Which of P, Q, G, T1 and T2 are needed: three C–H σ bonds and one Na–C σ bond of methylsodium with its C–H3, C–H4 and C–H5 bonds stretched to 1.65 Å

Methylsodium (CH₃Na, SMILES [Na]C), with its C–H3, C–H4 and C–H5 bonds stretched from 1.09 to 1.65 Å. Bond lengths in Å: Na–C 2.33. We keep 8 electrons in 8 atom-centred combinations of RHF/def2-SVP orbitals, and freeze the other 12. They are 1 = sp(Na→C), 2 = sp(C→Na), 3 = sp(C→H3), 4 = s(H3), 5 = sp(C→H4), 6 = s(H4), 7 = sp(C→H5), 8 = s(H5).

H = Σ h_pq E_pq + ½ Σ (pq|rs)(E_pq E_rs − δ_qr E_ps), where E_pq = a_p†a_q + b_p†b_q, and a and b annihilate up and down electrons. Our bounds are for this finite model, defined by these rounded integrals, with h_pq = h_qp, (pq|rs) = (qp|rs) = (rs|pq) and all others zero. Repulsion integrals under 10 were replaced by their mean field. All energies are in millihartree.
h11 = −1617, h22 = −3158, h33 = −3148, h44 = −2222, h55 = −3148, h66 = −2223, h77 = −3148, h88 = −2222, h12 = −216, h13 = −71, h14 = −66, h15 = −71, h16 = −66, h17 = −71, h18 = −66, h23 = −122, h24 = −82, h25 = −122, h26 = −82, h27 = −122, h28 = −82, h34 = −93, h35 = −55, h36 = −9, h37 = −55, h38 = −9, h45 = −10, h46 = −7, h47 = −9, h48 = −7, h56 = −93, h57 = −55, h58 = −10, h67 = −9, h68 = −7, h78 = −93
(11|11) = 233, (11|22) = 256, (11|33) = 228, (11|44) = 184, (11|55) = 228, (11|66) = 184, (11|77) = 228, (11|88) = 184, (22|22) = 661, (22|33) = 532, (22|44) = 272, (22|55) = 532, (22|66) = 272, (22|77) = 532, (22|88) = 272, (33|33) = 667, (33|44) = 360, (33|55) = 563, (33|66) = 285, (33|77) = 563, (33|88) = 284, (44|44) = 687, (44|55) = 284, (44|66) = 193, (44|77) = 284, (44|88) = 193, (55|55) = 667, (55|66) = 360, (55|77) = 563, (55|88) = 284, (66|66) = 688, (66|77) = 285, (66|88) = 193, (77|77) = 667, (77|88) = 360, (88|88) = 687
(23|23) = 62, (25|25) = 62, (27|27) = 62, (34|34) = 10, (35|35) = 49, (37|37) = 49, (56|56) = 10, (57|57) = 49, (78|78) = 10
(11|12) = 15, (22|12) = 24, (22|24) = 18, (22|26) = 18, (22|28) = 18, (22|34) = −24, (22|35) = −30, (22|37) = −30, (22|56) = −24, (22|57) = −30, (22|78) = −24, (33|12) = 15, (33|13) = 24, (33|15) = 16, (33|17) = 16, (33|23) = 50, (33|24) = 11, (33|26) = 13, (33|28) = 13, (33|34) = −17, (33|35) = 19, (33|37) = 19, (33|56) = −24, (33|78) = −24, (44|13) = 25, (44|23) = 38, (44|25) = −10, (44|27) = −10, (44|35) = 13, (44|37) = 13, (55|12) = 15, (55|13) = 16, (55|15) = 24, (55|17) = 16, (55|24) = 13, (55|25) = 50, (55|26) = 11, (55|28) = 13, (55|34) = −24, (55|35) = 19, (55|56) = −17, (55|57) = 19, (55|78) = −24, (66|15) = 25, (66|23) = −10, (66|25) = 38, (66|27) = −10, (66|35) = 13, (66|57) = 13, (77|12) = 15, (77|13) = 16, (77|15) = 16, (77|17) = 24, (77|24) = 13, (77|26) = 13, (77|27) = 50, (77|28) = 11, (77|34) = −24, (77|37) = 19, (77|56) = −24, (77|57) = 19, (77|78) = −17, (88|17) = 25, (88|23) = −10, (88|25) = −10, (88|27) = 38, (88|37) = 13, (88|57) = 13
(23|25) = −22, (23|27) = −22, (23|35) = 10, (23|37) = 10, (23|57) = −16, (25|27) = −22, (25|35) = 10, (25|37) = −16, (25|57) = 10, (27|35) = −16, (27|37) = 10, (27|57) = 10

We want the energy E of the lowest singlet to within 4. In which order should the standard conditions be added, and which make others redundant? The variational 2-RDM (two-electron reduced density matrix) lower bound, or bootstrap, is a semidefinite program. Its unknowns are the one- and two-body moments (expectation values), and it minimizes ⟨H⟩ under conditions that the true state meets. The moments that it finds, the minimizer, need not be those of any state. They can be taken real, and averaged over spin rotations. They obey the sum rules ⟨N⟩ = 8, ⟨E_pq N⟩ = 8⟨E_pq⟩ and ⟨S²⟩ = 0, with ⟨b_p†a_q S₊⟩ = 0 since S₊ = Σ a_p†b_p annihilates a singlet. The usual conditions are ⟨O†O⟩ ≥ 0 for every O that removes two electrons (the P condition), adds two (Q) or moves one (G), and each splits into a singlet and a triplet block by the spin of O. We start with Q alone. We leave aside doublet T2, which is by far the largest block. At each step we try several further conditions, and keep the cheapest that meets the target, or else the cheapest that gains at least nine tenths as much as the best.

For orbital 1, say, α1 = a1†a1, β1 = b1†b1, α1′ = 1 − α1, n1 = E11, m1 = 2 − n1, q1 = n1 − 1, S1 is its spin, and s1 and d1 project on single and double occupation. A configuration lists the number of electrons in each orbital. The upper bound comes from a trial state, here the lowest singlet eigenvector, at −13109.692. Its main configurations, with their weights rounded down, are 02111111 20.2%, 11111111 11.0%, 02021111 6.4%, 02111102 6.4%, 02110211 6.4%, 02112011 3.2%. Numbers are computed in floating point unless they are called proved. Proved bounds are rounded outwards. Unproved energies and gains can be off by 1 in their last digit, as we round them so that they add up. Working uses the printed numbers, an expectation value given without working uses the unrounded moments, and a 0 may be a small number rounded.

Step 1. Q alone gives −14894.671, which leaves a gap of 1784.979. We show a few of the moments, rounded, in units of 10⁻³. We mostly pick ones that differ a lot from the trial state's, or that a test below depends on.
moment | meaning | trial state | minimizer
n1 | electrons in sp(Na→C) | 354 | 1515
q8 | excess electrons in s(H5) | 55 | −552
s4 | s(H3) singly occupied | 687 | 1549
s8 | s(H5) singly occupied | 687 | 1549
E43 | an electron from sp(C→H3) to s(H3) | 903 | 918
E87 | an electron from sp(C→H5) to s(H5) | 903 | 918
E85q4 | an electron from sp(C→H4) to s(H5), times excess electrons in s(H3) | −1 | −1674
Against the trial state, the minimizer changes the terms of H that move no electrons by −1250.11. Among the others, it saves most on moving an electron from sp(C→H3) to s(H3) (−84.34), then an electron from sp(C→H5) to s(H5) (−84.34), then an electron from s(H4) to sp(Na→C) (−73.58).

To find the numbered tests, we scan thousands of simple inequalities at the minimizer, and pick a few that it breaks, favouring short ones with a large estimated gain.

(1) This tests the amplitude for moving an electron from sp(C→H5) to s(H5) with the P operators u = a7b8, v = a8b8 and w = a6b8.
⟨u†u⟩ = ⟨α7β8⟩ = −183, which is already impossible
⟨v†v⟩ = ⟨α8β8⟩ = −550, which is already impossible
⟨w†w⟩ = ⟨α6β8⟩ = 63
⟨u†v⟩ = ⟨a8†a7β8⟩ = 449
⟨u†w⟩ = ⟨a7†a6β8⟩ = 294
⟨v†w⟩ = ⟨a8†a6β8⟩ = −204
For O = 2u − 2v − w, ⟨O†O⟩ = 4(−183) + 4(−550) + 63 − 8(449) − 4(294) + 4(−204) = −8453, which is impossible. The trial state gives 361.

(2) This tests the amplitude for moving an electron from sp(C→H4) to s(H5) with the G operators u = b5†b8, v = α4 and w = β4′.
⟨u†u⟩ = ⟨β5′β8⟩ = ⟨β8 − β5β8⟩ = 224 − 357 = −133, which is already impossible
⟨v†v⟩ = ⟨α4⟩ = 224
⟨w†w⟩ = ⟨β4′⟩ = ⟨1 − β4⟩ = 1000 − 224 = 776
⟨u†v⟩ = ⟨b8†b5α4⟩ = −462
⟨u†w⟩ = ⟨b8†b5 − b8†b5β4⟩ = 95 − (−280) = 375
⟨v†w⟩ = ⟨α4 − α4β4⟩ = 224 − (−550) = 774
For O = u + v − w, ⟨O†O⟩ = −133 + 224 + 776 + 2(−462) − 2(375) − 2(774) = −2355, which is impossible. The trial state gives 595.

Erdahl's T1 condition is ⟨O†O + OO†⟩ ≥ 0 for any sum O of products of three annihilators. The three-body terms cancel. T2 is like T1, but for products of a creator followed by two annihilators. Doublet or quartet limits O to that spin.
A condition's cost is its number of Lagrange multipliers: one for an equation or inequality, and r(r + 1)/2 for each spin block with r rows, which makes 6304 for P, Q and G. Its least eigenvalue is that of its matrix at the current minimizer, in the moments' units, with a row for each distinct product of operators. Its gain is the rise in the bound when we add it and solve again.
condition | cost | least eigenvalue | gain
singlet P | 666 | −1714 | 853.112
triplet P | 406 | −920 | 632.856
singlet G | 2080 | −5917 | 1727.705
triplet G | 2080 | −3678 | 1110.631
doublet T1 | 14196 | −1897 | 1661.742
quartet T1 | 1596 | −997 | 792.634
quartet T2 | 25200 | −3712 | 1603.035
We keep singlet G, and the gap falls to 57.274.

Step 2.
moment | meaning | trial state | minimizer
S3·S5 | spin correlation of sp(C→H3) and sp(C→H4) | 31 | 76
S5·S6 | spin correlation of sp(C→H4) and s(H4) | −502 | −565
S5·S7 | spin correlation of sp(C→H4) and sp(C→H5) | 31 | 76
E52 | an electron from sp(C→Na) to sp(C→H4) | −4 | 21
E86E57 | electrons from s(H4) to s(H5) and from sp(C→H5) to sp(C→H4) | −411 | −335

(3) This tests the amplitude for moving two electrons from s(H4) and sp(C→H5) to sp(C→H4) and s(H5) with the T1 operators u = a5a6b8, v = a6b6a7 and w = a5b6a8, writing (u,v) for ⟨u†v + vu†⟩.
(u,u) = ⟨α5α6β8 + α5′α6′β8′⟩ = ⟨1 − α5 − α6 − β8 + α5α6 + α5β8 + α6β8⟩ = 1000 − 475 − 519 − 520 + (−2) + 269 + 245 = −2, which is already impossible
(v,v) = ⟨α6β6α7 + α6′β6′α7′⟩ = ⟨1 − α6 − β6 − α7 + α6β6 + α6α7 + β6α7⟩ = 1000 − 519 − 519 − 474 + 149 + 229 + 267 = 133
(w,w) = ⟨α5β6α8 + α5′β6′α8′⟩ = ⟨1 − α5 − β6 − α8 + α5β6 + α5α8 + β6α8⟩ = 1000 − 475 − 519 − 520 + 374 + 231 + 245 = 336
(u,v) = ⟨a5†b8†b6a7⟩ = 47
(u,w) = ⟨−a6†b8†b6a8⟩ = 44
(v,w) = ⟨a5†a8†a7a6⟩ = 214
For O = 3u − 2v + w, (O,O) = 9(−2) + 4(133) + 336 − 12(47) + 6(44) − 4(214) = −306, which is impossible. The trial state gives 193.

(4) The spin of s(H4) can couple to sp(C→H4) only while that holds one electron, and S5·S6 is −¾ in a singlet and ¼ in a triplet. So S5·S6 ≥ −¾ s5.
⟨¾ s5 + S5·S6⟩ = ¾(712) + (−565) = −31, which is impossible. The trial state gives 11.1.

condition | cost | least eigenvalue | gain
singlet P | 666 | −59 | 10.952
triplet P | 406 | −21 | 8.765
triplet G | 2080 | −174 | 30.506
doublet T1 | 14196 | −83 | 42.130
quartet T1 | 1596 | −22 | 10.886
quartet T2 | 25200 | −176 | 43.661
We keep doublet T1, and the gap falls to 15.144.

Step 3. The unit is now 10⁻⁴.
moment | meaning | trial state | minimizer
d1 | sp(Na→C) doubly occupied | 179 | 116
n1m2 | electrons in sp(Na→C) times holes in sp(C→Na) | 3849 | 4084
S3·S5 | spin correlation of sp(C→H3) and sp(C→H4) | 313 | 541
S3·S7 | spin correlation of sp(C→H3) and sp(C→H5) | 312 | 541
E14 | an electron from s(H3) to sp(Na→C) | 253 | 397

(5) This tests the amplitude for moving an electron from sp(C→Na) to sp(Na→C) with the P operators u = a1b1 and v = a1b2.
⟨u†u⟩ = ⟨α1β1⟩ = 116
⟨v†v⟩ = ⟨α1β2⟩ = ⟨α1 − α1β2′⟩ = 1959 − 173 = 1786
⟨u†v⟩ = ⟨b1†b2α1⟩ = 498
For O = 7u − 2v, ⟨O†O⟩ = 49(116) + 4(1786) − 28(498) = −1116, which is impossible. The trial state gives 585.

condition | cost | least eigenvalue | gain
singlet P | 666 | −156 | 3.016
triplet P | 406 | −8.1 | 0.032
triplet G | 2080 | −405 | 6.287
quartet T1 | 1596 | 10 | 0.000
quartet T2 | 25200 | −296 | 5.221
The last addition has cut the gain of triplet P from 8.765 to 0.032. We keep triplet G, and the gap falls to 8.857.

Step 4.
moment | meaning | trial state | minimizer
m2 | holes in sp(C→Na) | 3559 | 3752
n1 | electrons in sp(Na→C) | 3535 | 3745
S1·S2 | spin correlation of sp(Na→C) and sp(C→Na) | −2302 | −2374
E32 | an electron from sp(C→Na) to sp(C→H3) | −19 | 39
E52 | an electron from sp(C→Na) to sp(C→H4) | −35 | 23
Against the trial state, the minimizer changes the terms of H that move no electrons by −6.91. Among the others, it saves most on moving an electron from sp(C→Na) to sp(C→H4) (−1.56), then an electron from sp(C→Na) to sp(C→H3) (−1.56), then an electron from sp(C→Na) to sp(C→H5) (−1.56).

condition | cost | least eigenvalue | gain
singlet P | 666 | −44 | 0.828
triplet P | 406 | 5.4 | 0.000
quartet T1 | 1596 | −0.49 | 0.000
quartet T2 | 25200 | −31 | 1.271
We keep quartet T2, and the gap falls to 7.586.

Step 5.
moment | meaning | trial state | minimizer
m2 | holes in sp(C→Na) | 3559 | 3734
n1 | electrons in sp(Na→C) | 3535 | 3759
S1·S2 | spin correlation of sp(Na→C) and sp(C→Na) | −2302 | −2405
E14 | an electron from s(H3) to sp(Na→C) | 253 | 341
E18 | an electron from s(H5) to sp(Na→C) | 253 | 341

condition | cost | least eigenvalue | gain
singlet P | 666 | −48 | 1.142
triplet P | 406 | 6.3 | 0.000
quartet T1 | 1596 | 7.0 | 0.000
The last addition has raised the gain of singlet P from 0.828 to 1.142. We keep singlet P, and the gap falls to 6.444.

We stop here, at our limit of five steps.

The bound falls short of the target.

T2′ extends T2 by letting each of its two squares add its own single annihilators, on any of the same orbitals, to O.
We are left with singlet Q, triplet Q, singlet G, doublet T1, triplet G, quartet T2 and singlet P, which cost 45294 and leave 6.444. For comparison, P, Q and G leave 22.691, and all nine blocks leave 6.444. Adding all of T2′ to those, at a cost of 164856, would leave 0.919.

For the conditions that we kept, the Lagrange multipliers write H as a constant plus terms with nonnegative expectation values (a sum-of-squares certificate, too long to print). Rounding them and the trial state, checking in exact arithmetic and rounding the result outwards proves −13116.136 ≤ E ≤ −13109.691.
Evaluating the certificate in the trial state shows where the remaining gap is, rounded so as to add up: 0.508 in singlet Q, 2.145 in singlet G, 2.032 in doublet T1, 0.242 in triplet G, 1.168 in quartet T2 and 0.349 in singlet P. The other condition has under 0.001.